Four strictly correlated electrons in a row of two model atoms

On a continuous line, the density ρ is a sum of normalized peaks, with weights 3 for exp(−1.5|x|) and 1 for exp(−2|x − 2|). Pairs at distance d repel with w = 1/(d + 1). V is the least mean repulsion of any plan, a joint distribution of the four positions with density ρ.

Bounds on the repulsion are rounded outwards (lower ones down, upper ones up), but the terms of a sum to the nearest. Gaps come from the printed numbers.

Let N(x) be the mean number to the left of x. For falling, convex w, Seidl's plan is optimal (Colombo, De Pascale and Di Marino): draw t uniformly from (0, 1), and put the electrons where N(x) = t, t + 1, t + 2 and t + 3. It keeps the count in every interval as steady as whole numbers allow. Here the electrons' territories meet at x = −0.27, 0.26 and 1.46.

To bound its energy, cut t into K equal slices. Since w is convex, a pair's mean repulsion in a slice is at least w at its mean distance (Jensen), and at most the chord of w there, drawn across all distances that the positions' ranges allow (w at the least, if they are unbounded). For K = 5, with the chords from unrounded positions:
t | ranges of the positions | mean positions | repulsion ≥ | ≤
0 to 0.2 | −∞ to −1.35, −0.27 to −0.15, 0.26 to 0.40, 1.46 to 1.76 | −2.011, −0.211, 0.329, 1.614 | 0.3571 + 0.2994 + 0.2162 + 0.6494 + 0.3540 + 0.4376 ≥ 2.313 | 2.582
0.2 to 0.4 | −1.35 to −0.88, −0.15 to −0.05, 0.40 to 0.58, 1.76 to 1.98 | −1.088, −0.100, 0.487, 1.873 | 0.5030 + 0.3883 + 0.2525 + 0.6301 + 0.3364 + 0.4191 ≥ 2.529 | 2.556
0.4 to 0.6 | −0.88 to −0.61, −0.05 to 0.04, 0.58 to 0.81, 1.98 to 2.19 | −0.740, −0.004, 0.689, 2.075 | 0.5760 + 0.4117 + 0.2621 + 0.5907 + 0.3248 + 0.4191 ≥ 2.584 | 2.606
0.6 to 0.8 | −0.61 to −0.42, 0.04 to 0.14, 0.81 to 1.11, 2.19 to 2.55 | −0.514, 0.090, 0.952, 2.347 | 0.6234 + 0.4055 + 0.2590 + 0.5371 + 0.3070 + 0.4175 ≥ 2.549 | 2.577
0.8 to 1 | −0.42 to −0.27, 0.14 to 0.26, 1.11 to 1.46, 2.55 to ∞ | −0.345, 0.199, 1.283, 3.075 | 0.6477 + 0.3805 + 0.2262 + 0.4798 + 0.2580 + 0.3582 ≥ 2.350 | 2.567

Averaging over the slices, with the last upper bound standing for V in gap/V:
K | V ≥ | V ≤ | gap/V | time
1 | 2.42 | 4.20 | 72% | <0.01 s
2 | 2.44 | 2.94 | 20% | 0.01 s
5 | 2.4650 | 2.5776 | 4.6% | 0.02 s
20 | 2.4727 | 2.4874 | 0.59% | 0.07 s
100 | 2.47397 | 2.47567 | 0.069% | 0.3 s
500 | 2.474119 | 2.474346 | 0.0092% | 2 s

The dual certificate is the Kantorovich potential u, whose slope at x is the leftward force from the other electrons when one is at x. With u(−∞) = 0, uncertified and from unrounded positions:
x | ρ | N(x) | the others | u′ | u
−3 | 0.025 | 0.017 | −0.3, 0.3, 1.5 | 0.16 | 0.69
−2.5 | 0.053 | 0.035 | −0.3, 0.3, 1.5 | 0.20 | 0.78
−2 | 0.11 | 0.075 | −0.2, 0.3, 1.6 | 0.27 | 0.89
−1.5 | 0.24 | 0.159 | −0.2, 0.4, 1.7 | 0.36 | 1.05
−1 | 0.50 | 0.336 | −0.1, 0.5, 1.9 | 0.49 | 1.26
−0.5 | 1.1 | 0.712 | 0.1, 1.0, 2.4 | 0.62 | 1.55
0 | 2.3 | 1.509 | −0.7, 0.7, 2.1 | 0.12 | 1.77
0.5 | 1.1 | 2.316 | −1.0, −0.1, 1.9 | −0.38 | 1.68
1 | 0.64 | 2.733 | −0.5, 0.1, 2.4 | −0.27 | 1.51
1.5 | 0.61 | 3.026 | −2.7, −0.3, 0.3 | −0.37 | 1.38
2 | 1.1 | 3.425 | −0.8, 0.0, 0.6 | −0.35 | 1.20
2.5 | 0.42 | 3.781 | −0.4, 0.1, 1.1 | −0.32 | 1.03
3 | 0.16 | 3.916 | −0.3, 0.2, 1.3 | −0.26 | 0.89
3.5 | 0.062 | 3.967 | −0.3, 0.2, 1.4 | −0.20 | 0.77
4 | 0.024 | 3.987 | −0.3, 0.3, 1.4 | −0.16 | 0.68

Moving the peaks, with their shapes fixed (K = 200):
centres | V ≥ | V ≤
0, 1 | 2.84400 | 2.84480
0, 1.5 | 2.64722 | 2.64798
0, 3 | 2.22170 | 2.22233
0, 4 | 2.06185 | 2.06242